Casimir bounds for Mn₈ as a singly bridged double cubane

All 8 sites are Mn³⁺ (s = 2). H = Σ J Sᵢ·Sⱼ over 13 bonds (model values, cm⁻¹):
J = 12 on 4–5
J = 4 on 1–2, 1–3, 1–4, 2–3, 2–4, 3–4, 5–6, 5–7, 5–8, 6–7, 6–8, 7–8
Bound E₀, the lowest of its 390,625 energies, by splitting H into solvable pieces.

Bounds are rounded outwards (lower ones down, upper ones up). Gaps, the slack and its shares come from the printed numbers.

If H is a sum of pieces, E₀ is at least the sum of their lowest eigenvalues. S(A) sums the spins on the sites A, so S(A)² = Σ s(s+1) + 2Σ Sᵢ·Sⱼ. Two such spins of sizes a and b, coupled to c (written a ⊗ b → c), have S(A)·S(B) = [c(c+1) − a(a+1) − b(b+1)]/2. Images are under the 72 symmetries generated by (2 3), (7 8), (6 7), (1 2) and (1 6)(2 7)(3 8)(4 5).

Minimizing each bond, E₀ ≥ −12×4×2×(2 + 1) − 12×2×(2 + 1) = −360. That would need S₄·S(1,2,3,5) = −4×6 = −24, below its minimum −18.

A star is a site with some of its neighbours. A linear program shares the couplings among stars:
  2 S₁·S(2,3,4) ≥ −2×2×(6 + 1) = −28; likewise S₂·S(1,3,4), S₃·S(1,2,4), S₆·S(5,7,8), S₇·S(5,6,8) and S₈·S(5,6,7)
  2 S₄·S(1,5) ≥ −2×2×(4 + 1) = −20; likewise S₄·S(2,5), S₄·S(3,5), S₅·S(4,6), S₅·S(4,7) and S₅·S(4,8)
Pairs in several pieces get their full J: 2×2 = 4 on 1–2, 1–4; 6×2 = 12 on 4–5 (and pairs equivalent by symmetry). So E₀ ≥ −6×28 − 6×20 = −288. No weights do better: ⟨Sᵢ·Sⱼ⟩ = −5 on 1–2, 1–3, 2–3, 6–7, 6–8, 7–8; −4 on 1–4, 2–4, 3–4, 5–6, 5–7, 5–8; −6 on 4–5 obeys all such inequalities at this energy. But it makes S(1,2,3,4)² = 24 + 2×(−3×5 − 3×4) = −30, below its minimum 0.

Adding triangles and tetrahedra:
  2 S(1,2,3,4)² ≥ 0; likewise S(5,6,7,8)²
  12 S₄·S₅ ≥ −12×2×(2 + 1) = −72
Subtract the squares' s(s+1) terms, 16×6 = 96. So E₀ ≥ −72 − 96 = −168. Bicliques such as S(1,2)·S(3,4) gain nothing.

S(A)², S(B)² and S(A)·S(B) commute, so mixed pieces are solvable too, bonded or not:
  4 S₄·S(1,2,3,5) + S(1,2,3,5)² is least at 2 ⊗ 4 → 2: 4×(−10) + 20 = −20 [2 images]
  −2 S₄·S(6,7,8) + S(6,7,8)² is least at 2 ⊗ 2 → 4: −2×4 + 6 = −2 [2 images]
  4 S₄·S₅ ≥ −4×2×(2 + 1) = −24
Pairs in several pieces get their full J: 2×2 = 4 on 1–2; 2 − 2 = 0 on 1–5; 3×4 = 12 on 4–5 (and pairs equivalent by symmetry). Subtract the squares' s(s+1) terms, 14×6 = 84. So E₀ ≥ −2×20 − 2×2 − 24 − 84 = −152.

Any state's mean energy bounds E₀ from above. A collinear state with 2, 3, 5, 6 down frustrates 1–4, 2–3, 5–6, 7–8 and gives −48 − 8×16 + 4×16 = −112. In a coupled state Sᵢ acts as gᵢS(A) (projection theorem), with g = 1 at first. Joining A to B adds the energy K times the product S(A)·S(B), where K = Σ J gᵢgⱼ over the bonds between them:
  S₁ with S₂, 2 ⊗ 2 → 1: product (2 − 6 − 6)/2 = −5, K = 4, energy −20; g scales by 1/2 and 1/2.
  S₆ with S₇, 2 ⊗ 2 → 1: product (2 − 6 − 6)/2 = −5, K = 4, energy −20; g scales by 1/2 and 1/2.
  S(1,2) with S₃, 1 ⊗ 2 → 1: product (2 − 2 − 6)/2 = −3, K = 2×4×(1/2) = 4, energy −12; g scales by (2 − 3)/2 = −1/2 and 3/2.
  S(6,7) with S₈, 1 ⊗ 2 → 1: product (2 − 2 − 6)/2 = −3, K = 2×4×(1/2) = 4, energy −12; g scales by (2 − 3)/2 = −1/2 and 3/2.
  S(1,2,3) with S₅, 1 ⊗ 2 → 3: product (12 − 2 − 6)/2 = 2, K = 0, energy 0; g scales by (2 + 2)/12 = 1/3 and 2/3.
  S(1,2,3,5) with S₄, 3 ⊗ 2 → 1: product (2 − 12 − 6)/2 = −8, K = 2×4×(−1/12) + 4×(1/2) + 12×(2/3) = 28/3, energy −224/3; g scales by (12 − 8)/2 = 2 and −1.
  S(1…5) with S(6,7,8), 1 ⊗ 1 → 0: product (0 − 2 − 2)/2 = −2, K = 2×4×(−1/4)×(4/3) + 4×(4/3)×(3/2) = 16/3, energy −32/3.
So E₀ ≤ −2×20 − 2×12 − 224/3 − 32/3 = −448/3, with S = 0.

method | certified E₀ | relative gap to −149.68
13 bonds | ≥ −360.00 | 141%
+ 46 stars | ≥ −288.00 | 92%
+ 10 triangles and tetrahedra | ≥ −168.00 | 12%
+ 6 bicliques | ≥ −168.00 | 12%
5 pieces as above | ≥ −152.00 | 1.5%
SDP, ⟨O†O⟩ ≥ 0 for O linear in the spins (5 moments, <0.1 s) | ≥ −168.01 | 12%
SDP, O quadratic (37 moments, <0.1 s) | ≥ −150.18 | 0.33%
collinear | ≤ −112.00 | 25%
coupled | ≤ −149.33 | 0.23%
matrix-product state (6 multiplets kept, S = 0, 0.8 s) | ≤ −149.68 | 0

Uncertified ⟨Sᵢ·Sⱼ⟩, averaged over images, in the matrix-product state (coupled state in brackets): −2.67 (−2.67) on 1–2, −0.82 (−0.89) on 1–4, −5.49 (−5.33) on 4–5. The last split's slack, −149.68 + 152 = 2.32, divides among its pieces by how far their means in that state (from unrounded correlations) exceed their minima:
piece | mean | minimum | share with images
4 S₄·S₅ | −21.98 | −24 | 87%
4 S₄·S(1,2,3,5) + S(1,2,3,5)² | −19.926 | −20 | 6%
−2 S₄·S(6,7,8) + S(6,7,8)² | −1.926 | −2 | 6%
Rounding makes the shares total 99%.